Six strictly correlated electrons in a harmonic wire

On a continuous line, ρ is the density of oscillator levels of unit length, occupied by 1 in n = 0, 2 in n = 1, 1 in n = 2, 1 in n = 3 and 1 in n = 4. Pairs at distance d repel with w = exp(−d/4). V is the least mean repulsion of any plan, a joint distribution of the six positions with density ρ.

Bounds on the repulsion are rounded outwards (lower ones down, upper ones up). Gaps come from the printed numbers.

Let N(x) be the mean number to the left of x. For falling, convex w, Seidl's plan is optimal (Colombo, De Pascale and Di Marino): draw t uniformly from (0, 1), and put the electrons where N(x) = t, t + 1, t + 2, t + 3, t + 4 and t + 5. It keeps the count in every interval as steady as whole numbers allow. Here the electrons' territories meet at x = −1.64, −0.86, 0.00, 0.86 and 1.64.

To bound its energy, cut t into K equal slices. Since w is convex, a pair's mean repulsion in a slice is at least w at its mean distance (Jensen), and at most the chord of w there, drawn across all distances that the positions' ranges allow (w at the least, if they are unbounded). For K = 5, with the chords from unrounded positions:
t | ranges of the positions | mean positions | repulsion ≥ | ≤
0 to 0.2 | −∞ to −2.59, −1.64 to −1.46, −0.86 to −0.71, 0.00 to 0.19, 0.86 to 1.00, 1.64 to 1.85 | −2.8854, −1.5483, −0.7830, 0.0945, 0.9263, 1.7454 | 9.223 | 9.481
0.2 to 0.4 | −2.59 to −2.29, −1.46 to −1.29, −0.71 to −0.55, 0.19 to 0.37, 1.00 to 1.14, 1.85 to 2.06 | −2.432, −1.371, −0.630, 0.282, 1.067, 1.955 | 9.389 | 9.401
0.4 to 0.6 | −2.29 to −2.06, −1.29 to −1.14, −0.55 to −0.37, 0.37 to 0.55, 1.14 to 1.29, 2.06 to 2.29 | −2.175, −1.213, −0.463, 0.463, 1.213, 2.175 | 9.416 | 9.427
0.6 to 0.8 | −2.06 to −1.85, −1.14 to −1.00, −0.37 to −0.19, 0.55 to 0.71, 1.29 to 1.46, 2.29 to 2.59 | −1.955, −1.067, −0.282, 0.630, 1.371, 2.432 | 9.389 | 9.401
0.8 to 1 | −1.85 to −1.64, −1.00 to −0.86, −0.19 to 0.00, 0.71 to 0.86, 1.46 to 1.64, 2.59 to ∞ | −1.7454, −0.9263, −0.0945, 0.7830, 1.5483, 2.8854 | 9.223 | 9.481

Averaging over the slices, with the last upper bound standing for V in gap/V:
K | V ≥ | V ≤ | gap/V | time
1 | 9.32 | 10.88 | 17% | 0.04 s
2 | 9.32 | 9.80 | 5.1% | 0.07 s
5 | 9.3280 | 9.4382 | 1.2% | 0.2 s
20 | 9.3299 | 9.3458 | 0.17% | 0.6 s
100 | 9.33021 | 9.33241 | 0.024% | 3 s
500 | 9.33025 | 9.33060 | 0.0038% | 16 s

The dual certificate is the Kantorovich potential u, whose slope at x is the leftward force from the other electrons when one is at x. With u(−∞) = 0, uncertified and from unrounded positions:
x | ρ | N(x) | the others | u′ | u
−3 | 0.20 | 0.053 | −1.6, −0.8, 0.0, 0.9, 1.7 | 0.61 | 2.46
−2.5 | 0.63 | 0.252 | −1.4, −0.7, 0.2, 1.0, 1.9 | 0.66 | 2.78
−2 | 0.93 | 0.657 | −1.1, −0.3, 0.6, 1.3, 2.4 | 0.69 | 3.12
−1.5 | 1.1 | 1.151 | −2.7, −0.7, 0.1, 1.0, 1.8 | 0.43 | 3.43
−1 | 1.4 | 1.795 | −1.9, −0.2, 0.7, 1.5, 2.6 | 0.40 | 3.64
−0.5 | 1.2 | 2.458 | −2.2, −1.2, 0.4, 1.2, 2.1 | 0.12 | 3.74
0.5 | 1.2 | 3.542 | −2.1, −1.2, −0.4, 1.2, 2.2 | −0.12 | 3.74
1 | 1.4 | 4.205 | −2.6, −1.5, −0.7, 0.2, 1.9 | −0.40 | 3.64
1.5 | 1.1 | 4.849 | −1.8, −1.0, −0.1, 0.7, 2.7 | −0.43 | 3.43
2 | 0.93 | 5.343 | −2.4, −1.3, −0.6, 0.3, 1.1 | −0.69 | 3.12
2.5 | 0.63 | 5.748 | −1.9, −1.0, −0.2, 0.7, 1.4 | −0.66 | 2.78
3 | 0.20 | 5.947 | −1.7, −0.9, 0.0, 0.8, 1.6 | −0.61 | 2.46